A renormalized lower bound for a spin-½ chain with XXZ, XX and ZZ terms

Each site n ∈ ℤ has a spin ½, with Pauli matrices Xₙ, Yₙ, Zₙ, and

H = Σₙ [XₙXₙ₊₁Zₙ₊₂ + 1.5 XₙXₙ₊₁ + 0.5 ZₙZₙ₊₁].

Bound the ground-state energy per site, e, by consistent marginals that a matrix-product tensor compresses.

Bounds are rounded outwards (lower ones down, upper ones up). Gaps come from the printed numbers.

Turning every second spin by π about z makes the summand −XₙXₙ₊₁Zₙ₊₂ − 1.5 XₙXₙ₊₁ + 0.5 ZₙZₙ₊₁, and all below is in that frame. Take the matrix-product state with A(↑) = [[12, −3], [3, 2]] and A(↓) = [[−10, −4], [4, 1]]. On the entries 11, 12, 22 of a symmetric M, its transfer map M → ΣAMAᵀ is [[244, 8, 25], [−4, −11, −10], [25, 20, 5]], with leading eigenvalue 246.39. Contracting with the left and right fixed points [[0.907, 0.018], [0.018, 0.093]] and [[0.907, −0.018], [−0.018, 0.093]] (shown rounded) gives ⟨XₙXₙ₊₁Zₙ₊₂⟩ = 0.2268, ⟨XₙXₙ₊₁⟩ = 0.9146 and ⟨ZₙZₙ₊₁⟩ = −0.1479, so e ≤ −1.6726. Bond dimension χ = 32 gives e ≤ −1.677134. The best product state found has −1.612612, which puts the correlation energy at about 0.064522. Gaps to −1.677134, in brackets below, are fractions of that.

Minimizing the energy over density matrices of a window whose left and right marginals agree gives e ≥ −1.869 on 3 sites (297%), −1.707 on 4 (46%), −1.707 on 5 (46%), −1.6839 on 6 (10%), −1.6822 on 7 (7.9%) and −1.6807 on 8 (5.5%), the last in 11 s.

Beyond six sites, keep only ω = (1⊗W⊗1)ρ(1⊗W⊗1)ᵀ, of side 4χ², where W sends the inner spins to the product of their matrices: ↑↑ → [[135, −42], [42, −5]], ↑↓ → [[−132, −51], [−22, −10]], ↓↑ → [[−132, 22], [51, −10]], ↓↓ → [[84, 36], [−36, −15]], and so on. If R and L multiply in one more spin's matrix on the right and on the left, the next length's ω′ ⪰ 0 has tr_right ω′ = (1⊗R)ω(1⊗R)ᵀ and tr_left ω′ = (L⊗1)ω(L⊗1)ᵀ. The state is also averaged over the rotation by π about z, which the six-site ρ must respect. The true state meets all these conditions whatever the tensor, so each entry below is a lower bound on e. A column ends when it stalls, closes the gap or grows costly.

sites | side of ρ | the tensor above | a χ = 3 tensor with energy −1.67692 | a χ = 4 tensor with energy −1.677120
8 | 256 | −1.6807 (5.5%), 0.2 s | −1.6807 (5.5%), 0.5 s | −1.6807 (5.5%), 2 s
12 | 4096 | −1.6792 (3.2%), 0.2 s | −1.67748 (0.54%), 1 s | −1.67737 (0.37%), 14 s
16 | 65536 | −1.6792 (3.2%), 0.4 s | −1.67733 (0.30%), 2 s | −1.677188 (0.084%), 31 s
24 | 2²⁴ | not run | −1.67731 (0.27%), 4 s | −1.677158 (0.037%), 54 s
32 | 2³² | not run | −1.67731 (0.27%), 7 s | not run

Compression leaves a gap of 0.000024 at best in this table, 149 times smaller than the 0.003566 of eight full sites. A random χ = 2 tensor gives −1.6824 (8.2%) on 12 sites. Altogether −1.677158 ≤ e ≤ −1.677134. The lower bound comes from the table's entry for 24 sites and χ = 4, and the upper from the state with χ = 32, by separate certificates that are not printed.

uncertified mean, in the turned frame | optimum on 24 sites, χ = 4 | a trial state of large χ
XₙXₙ₊₁Zₙ₊₂ | 0.2495 | 0.2494
XₙXₙ₊₁ | 0.9012 | 0.9013
ZₙZₙ₊₁ | −0.1516 | −0.1514